Where Temple's bound loses for ¹A₁, ³A₁ and ³B₂ in two electrons on charges 3/2, 1/2, 1/2 and 1/2 (60° rhombus, R = 2.5 bohr)

Two electrons move in the continuum around fixed point charges: X(1), X(2), X(3) and X(4) go round a rhombus of side R, whose angle at X(1) is 60°, where R = 2.5. In atomic units Ĥ = h₁ + h₂ + 1/r₁₂, with h = −∇²/2 − (3/2)/r_X(1) − (1/2)/r_X(2) − (1/2)/r_X(3) − (1/2)/r_X(4). Energies omit the Coulomb energy among the centres, 3·(1/4)/2.5 + 2·(3/4)/2.5 + (3/4)/4.33 ≈ 1.073. The point group is C2v, with X(1) at (0, 0, 1.44), X(2) at (0, 1.25, −0.72), X(3) at (0, 0, −2.89) and X(4) at (0, −1.25, −0.72). In each of the sectors ¹A₁ (totally symmetric), ³A₁ and ³B₂ (transforming like y), the levels are E₀ ≤ E₁ ≤ …, with each multiplet counted once. How is a trial function's residual spread over kinetic energy, and what does weighting it gain?

Bounds are rounded outwards (lower ones and ρ down, upper ones up), and gaps and percentages come from the printed numbers. Gaps, w and w·m are rounded up, and shares of ‖r‖² down.

Certified lower bounds on the levels of h include −1.6547 (1a₁), −1.0192 (2a₁), −0.8029 (1b₂), −0.6292 (3a₁), −0.5977 (4a₁), −0.5107 (2b₂) and −0.3980 (3b₂). Their sums bound the levels of Ĥ, as the repulsion is positive. Bazley's projection, 1/r₁₂ ≥ (Q r₁₂ Q)⁻¹ with Q spanned by the pairs of 39 orbitals, restores part of it:

sector | some low configurations without repulsion | Bazley's E₀ ≥ | Bazley's E₁ ≥
¹A₁ | (1a₁)² −3.3094, 1a₁ 2a₁ −2.6739, 1a₁ 3a₁ −2.2839 | −2.5907 | −2.2560
³A₁ | 1a₁ 2a₁ −2.6739, 1a₁ 3a₁ −2.2839, 1a₁ 4a₁ −2.2524 | −2.3342 | −2.0060
³B₂ | 1a₁ 1b₂ −2.4576, 1a₁ 2b₂ −2.1654, 1a₁ 3b₂ −2.0527 | −2.1099 | −1.8954

For a normalized ψ of K symmetrized correlated Gaussians, λ = ⟨Ĥ⟩ is an upper bound and r = (Ĥ − λ)ψ is the residual. If λ < ρ ≤ E₁, then (Ĥ − E₀)(Ĥ − ρ) ≥ 0, which gives Temple's E₀ ≥ λ − ‖r‖²/(ρ − λ). Even with half its kinetic energy, h is certified to stay above −3.1. So with T the electrons' kinetic energy and any s > 0, Ĥ + c ≥ (T + s)/2 for c = 6.2 + s/2. Dividing the product by Ĥ + c discounts the residual's short wavelengths, and gives the weighted bound E₀ ≥ λ − μ(ρ + c)/(ρ − λ) for a certified μ ≥ 2⟨r|(T + s)⁻¹|r⟩. Both norms are rounded up far enough to cover the rounding of λ.

Both norms come from m(t) = ⟨r|exp(−tT)|r⟩, in which kinetic energies above about 1/t are damped: ‖r‖² = m(0), and μ must be at least 2∫exp(−st)m(t)dt over t > 0. That integrand is convex, so trapezoids overestimate it, and any μ ≥ Σ w·m will do. The weight w is exp(−st) times the lengths of the intervals beside t, with 2/s for the unbounded one. Each sector's first table has m for several bases, and that sum for the largest, all rounded up. Its second compares some smaller bases' gaps with their error, estimated by the height δ of their λ above the best one.

¹A₁ has ρ = −2.256, s = 2 and c = 7.2:

t | m, K = 16 | m, K = 64 | m, K = 256 | w | w·m
0 | 0.589 | 0.103 | 0.0184 | 5.00×10⁻⁶ | 9.20×10⁻⁸
5×10⁻⁶ | not computed | not computed | 0.000812 | 2.00×10⁻⁵ | 1.63×10⁻⁸
2×10⁻⁵ | not computed | not computed | 0.000283 | 9.50×10⁻⁵ | 2.69×10⁻⁸
0.0001 | not computed | 0.0105 | 9.31×10⁻⁵ | 0.000480 | 4.47×10⁻⁸
0.0005 | 0.198 | 0.00379 | 3.38×10⁻⁵ | 0.00190 | 6.43×10⁻⁸
0.002 | 0.0732 | 0.00130 | 1.38×10⁻⁵ | 0.00947 | 1.31×10⁻⁷
0.01 | 0.0221 | 0.000372 | 4.23×10⁻⁶ | 0.0471 | 2.00×10⁻⁷
0.05 | 0.00535 | 9.61×10⁻⁵ | 1.18×10⁻⁶ | 0.172 | 2.03×10⁻⁷
0.2 | 0.00135 | 2.23×10⁻⁵ | 2.67×10⁻⁷ | 0.637 | 1.71×10⁻⁷
1 | 0.000144 | 2.24×10⁻⁶ | 2.01×10⁻⁸ | 0.244 | 4.91×10⁻⁹

The sum is at most 9.55×10⁻⁷. With μ = 9.55×10⁻⁷ and λ = −2.5605416 the gap is 9.55×10⁻⁷·4.944/0.3045416 ≤ 0.0000156, against Temple's 0.0184/0.3045416 ≤ 0.0605. So E₀ ∈ [−2.5605572, −2.5605416].

K | λ | δ | ‖r‖² | μ | Temple gap/δ | weighted gap/δ
1 | −2.358 | 0.203 | 1.97 | 0.304 | 95 | 73
2 | −2.493 | 0.0675 | 1.81 | 0.107 | 113 | 33
4 | −2.529 | 0.0315 | 1.40 | 0.0548 | 163 | 32
16 | −2.5585 | 0.00204 | 0.589 | 0.00423 | 954 | 34

³A₁ has ρ = −2.006, s = 2 and c = 7.2:

t | m, K = 16 | m, K = 64 | m, K = 256 | w | w·m
0 | 0.478 | 0.101 | 0.0177 | 5.00×10⁻⁶ | 8.85×10⁻⁸
5×10⁻⁶ | not computed | not computed | 0.00129 | 2.00×10⁻⁵ | 2.58×10⁻⁸
2×10⁻⁵ | not computed | not computed | 0.000518 | 9.50×10⁻⁵ | 4.93×10⁻⁸
0.0001 | not computed | 0.0112 | 0.000149 | 0.000480 | 7.16×10⁻⁸
0.0005 | 0.150 | 0.00442 | 4.47×10⁻⁵ | 0.00190 | 8.50×10⁻⁸
0.002 | 0.0604 | 0.00147 | 1.76×10⁻⁵ | 0.00947 | 1.67×10⁻⁷
0.01 | 0.0252 | 0.000423 | 6.23×10⁻⁶ | 0.0471 | 2.94×10⁻⁷
0.05 | 0.00611 | 0.000113 | 1.89×10⁻⁶ | 0.172 | 3.26×10⁻⁷
0.2 | 0.00129 | 2.73×10⁻⁵ | 4.57×10⁻⁷ | 0.637 | 2.92×10⁻⁷
1 | 0.000157 | 2.37×10⁻⁶ | 4.21×10⁻⁸ | 0.244 | 1.03×10⁻⁸

The sum is at most 1.41×10⁻⁶. With μ = 1.41×10⁻⁶ and λ = −2.3312250 the gap is 1.41×10⁻⁶·5.194/0.3252250 ≤ 0.0000226, against Temple's 0.0177/0.3252250 ≤ 0.0545. So E₀ ∈ [−2.3312476, −2.3312250].

K | λ | δ | ‖r‖² | μ | Temple gap/δ | weighted gap/δ
1 | −2.136 | 0.195 | 1.63 | 0.272 | 64 | 56
2 | −2.273 | 0.0582 | 1.57 | 0.0878 | 101 | 29
4 | −2.306 | 0.0252 | 1.11 | 0.0332 | 147 | 23
16 | −2.3291 | 0.00213 | 0.478 | 0.00420 | 695 | 32

³B₂ has ρ = −1.896, s = 2 and c = 7.2:

t | m, K = 16 | m, K = 64 | m, K = 256 | w | w·m
0 | 0.334 | 0.0890 | 0.0181 | 2.00×10⁻⁵ | 3.62×10⁻⁷
2×10⁻⁵ | not computed | not computed | 0.000636 | 0.000100 | 6.36×10⁻⁸
0.0001 | not computed | 0.00833 | 0.000240 | 0.000480 | 1.16×10⁻⁷
0.0005 | 0.0753 | 0.00324 | 8.33×10⁻⁵ | 0.00190 | 1.59×10⁻⁷
0.002 | 0.0312 | 0.00130 | 3.45×10⁻⁵ | 0.00947 | 3.27×10⁻⁷
0.01 | 0.0133 | 0.000453 | 1.32×10⁻⁵ | 0.0471 | 6.22×10⁻⁷
0.05 | 0.00495 | 0.000132 | 4.40×10⁻⁶ | 0.172 | 7.57×10⁻⁷
0.2 | 0.00167 | 3.33×10⁻⁵ | 1.19×10⁻⁶ | 0.637 | 7.59×10⁻⁷
1 | 0.000192 | 3.20×10⁻⁶ | 1.26×10⁻⁷ | 0.244 | 3.08×10⁻⁸

The sum is at most 3.20×10⁻⁶. With μ = 3.20×10⁻⁶ and λ = −2.1064938 the gap is 3.20×10⁻⁶·5.304/0.2104938 ≤ 0.0000807, against Temple's 0.0181/0.2104938 ≤ 0.0860. So E₀ ∈ [−2.1065745, −2.1064938].

K | λ | δ | ‖r‖² | μ | Temple gap/δ | weighted gap/δ
1 | −1.905 | 0.201 | 1.37 | 0.254 | 757 | 745
2 | −2.043 | 0.0635 | 1.42 | 0.0851 | 152 | 48
4 | −2.084 | 0.0225 | 1.01 | 0.0309 | 239 | 39
16 | −2.1045 | 0.00199 | 0.334 | 0.00320 | 805 | 41

At most 2.72 m(t) of ‖r‖² can lie at kinetic energies T < 1/t, so the rest lies higher. That share is shown for the largest basis, using a lower bound on its ‖r‖². The table also gives the factors by which the error and the two norms fall as K grows, and the enclosure's width relative to the ionization energy (the ion's ground energy, from a separate trial function, less this level's upper bound: −1.654 + 2.560 = 0.906 for ¹A₁, −1.654 + 2.331 = 0.677 for ³A₁, −1.654 + 2.106 = 0.452 for ³B₂).

sector | share of ‖r‖² | K | δ falls by | μ by | ‖r‖² by | width | seconds for the largest basis
¹A₁ | 1 − 2.72·0.000812/0.0183 ≥ 87% at T > 200000 | 2 → 16 | 33 | 25 | 3.1 | 0.0017% | 59
³A₁ | 1 − 2.72·0.00129/0.0176 ≥ 80% at T > 200000 | 2 → 16 | 27 | 21 | 3.3 | 0.0033% | 59
³B₂ | 1 − 2.72·0.000636/0.0180 ≥ 90% at T > 50000 | 2 → 16 | 32 | 27 | 4.3 | 0.018% | 58